Building the Kantorovich potential of four electrons on 8 sites of a triangular lattice

A finite lattice model has four electrons, at most one per site. Along two unit vectors at 60°, the sites are A (1,0), B (2,0), C (3,0), D (0,1), E (1,1), F (2,1), G (0,2), H (1,2):

   A B C
  D E F
   G H

The Coulomb pair energy 100/r is rounded to w = 100, 58, 50, 38 at squared distances r² = 1, 3, 4, 7. The mean occupations are ρ = A 0.3, B 0.6, C 0.7, D 0.75, E 0.4, F 0.2, G 0.8, H 0.25. A plan is a mixture of configurations (lists of occupied sites) with these means, and V is the least mean repulsion of any plan. No quantum state with these occupations has less.

The pair energies are
    B   C   D   E   F   G   H
A 100  50 100 100  58  58  50
B     100  58 100 100  50  58
C          38  58 100  38  50
D             100  50 100  58
E                 100 100 100
F                      58 100
G                         100

Given any potential u on the sites, call a configuration's repulsion minus its sum of u its net energy. If c is the lowest of the 70 net energies, averaging gives V ≥ c + Σ u_i ρ_i. Start from the Hartree potential Σ_{j≠i} w_ij ρ_j, rounded: u = A 281, B 258, C 190, D 236, E 331, F 296, G 226, H 268. The lowest is AEFH, with c = 508 − 281 − 331 − 296 − 268 = −668, so V ≥ −668 + 988.5 = 320.5.

If every lowest configuration has at most k electrons in a set S, but ρ(S) > k, raising u on S by δ gains δ(ρ(S) − k), until a fuller configuration ties. Each step scans many sets for an S with a large gain. It lists the configurations that are lowest, then one that ties with them soonest and its present net energy.
1. S = BCDEFGH has ρ = 3.7 but gets 3 from AEFH. BDFH has 4 there, at 424 − 258 − 236 − 296 − 268 = −634, so δ = 34. Now u = (281, 292, 224, 270, 365, 330, 260, 302), c = −770, V ≥ 344.3.
2. S = ABCDG has ρ = 3.15 but gets at most 2 from AEFH, BDFH. ABFG has 3 there, at 424 − 281 − 292 − 330 − 260 = −739, so δ = 31. Now u = (312, 323, 255, 301, 365, 330, 291, 302), c = −832, V ≥ 379.95.
3. S = ABCDEG has ρ = 3.55 but gets at most 3 from ABFG, BDFH. ACEG has 4 there, at 404 − 312 − 255 − 365 − 291 = −819, so δ = 13. Now u = (325, 336, 268, 314, 378, 330, 304, 302), c = −871, V ≥ 387.1.
4. S = CDG has ρ = 2.25 but gets at most 2 from ABFG, ACEG. BCDG has 3 there, at 384 − 336 − 268 − 314 − 304 = −838, so δ = 33. Now u = (325, 336, 301, 347, 378, 330, 337, 302), c = −937, V ≥ 395.35.
5. S = ABDEGH has ρ = 3.1 but gets 3 from ACEG, BCDG. BDGH has 4 there, at 424 − 336 − 347 − 337 − 302 = −898, so δ = 39. Now u = (364, 375, 301, 386, 417, 330, 376, 341), c = −1054, V ≥ 399.25.
6. S = ABCDEFH has ρ = 3.2 but gets 3 from ACEG, BCDG, BDGH. ACDH has 4 there, at 346 − 364 − 301 − 386 − 341 = −1046, so δ = 8. Now u = (372, 383, 309, 394, 425, 338, 376, 349), c = −1078, V ≥ 400.85.
7. S = F has ρ = 0.2 but gets none from ACDH, ACEG, BCDG, BDGH. BDFG has 1 there, at 416 − 383 − 394 − 338 − 376 = −1075, so δ = 3. Now u = (372, 383, 309, 394, 425, 341, 376, 349), c = −1078, V ≥ 401.45.
8. S = CDEFGH has ρ = 3.1 but gets 3 from ACDH, ACEG, BCDG, BDFG, BDGH. CDEH has 4 there, at 404 − 309 − 394 − 425 − 349 = −1073, so δ = 5. Now u = (372, 383, 314, 399, 430, 346, 381, 354), c = −1093, V ≥ 401.95.
9. S = ABDE has ρ = 2.05 but gets 2 from ACDH, ACEG, BCDG, BDFG, BDGH, CDEH. BDEH has 3 there, at 474 − 383 − 399 − 430 − 354 = −1092, so δ = 1. Now u = (373, 384, 314, 400, 431, 346, 381, 354), c = −1095, V ≥ 402.

The lowest configurations can now be mixed into ρ, and such a plan attains the bound:
probability | configuration | repulsion | sum of u
0.3 | BCDG | 100 + 58 + 50 + 38 + 38 + 100 = 384 | 1479
0.25 | ACEG | 50 + 100 + 58 + 58 + 38 + 100 = 404 | 1499
0.2 | BDFG | 58 + 100 + 50 + 50 + 100 + 58 = 416 | 1511
0.1 | CDEH | 38 + 58 + 50 + 100 + 58 + 100 = 404 | 1499
0.05 | ACDH | 50 + 100 + 50 + 38 + 50 + 58 = 346 | 1441
0.05 | BDEH | 58 + 100 + 58 + 100 + 58 + 100 = 474 | 1569
0.05 | BDGH | 58 + 50 + 58 + 100 + 58 + 100 = 424 | 1519
Hence V = 0.3·384 + 0.25·404 + 0.2·416 + 0.1·404 + 0.05·346 + 0.05·474 + 0.05·424 = 402, which is 91.83 below the mean field, Σ_{i<j} w_ij ρ_i ρ_j ≈ 493.83. Relative to that 91.83, the gap was 89% initially, 24% after step 2, 3.0% after step 5, 0.60% after step 7 and 0.054% after step 8.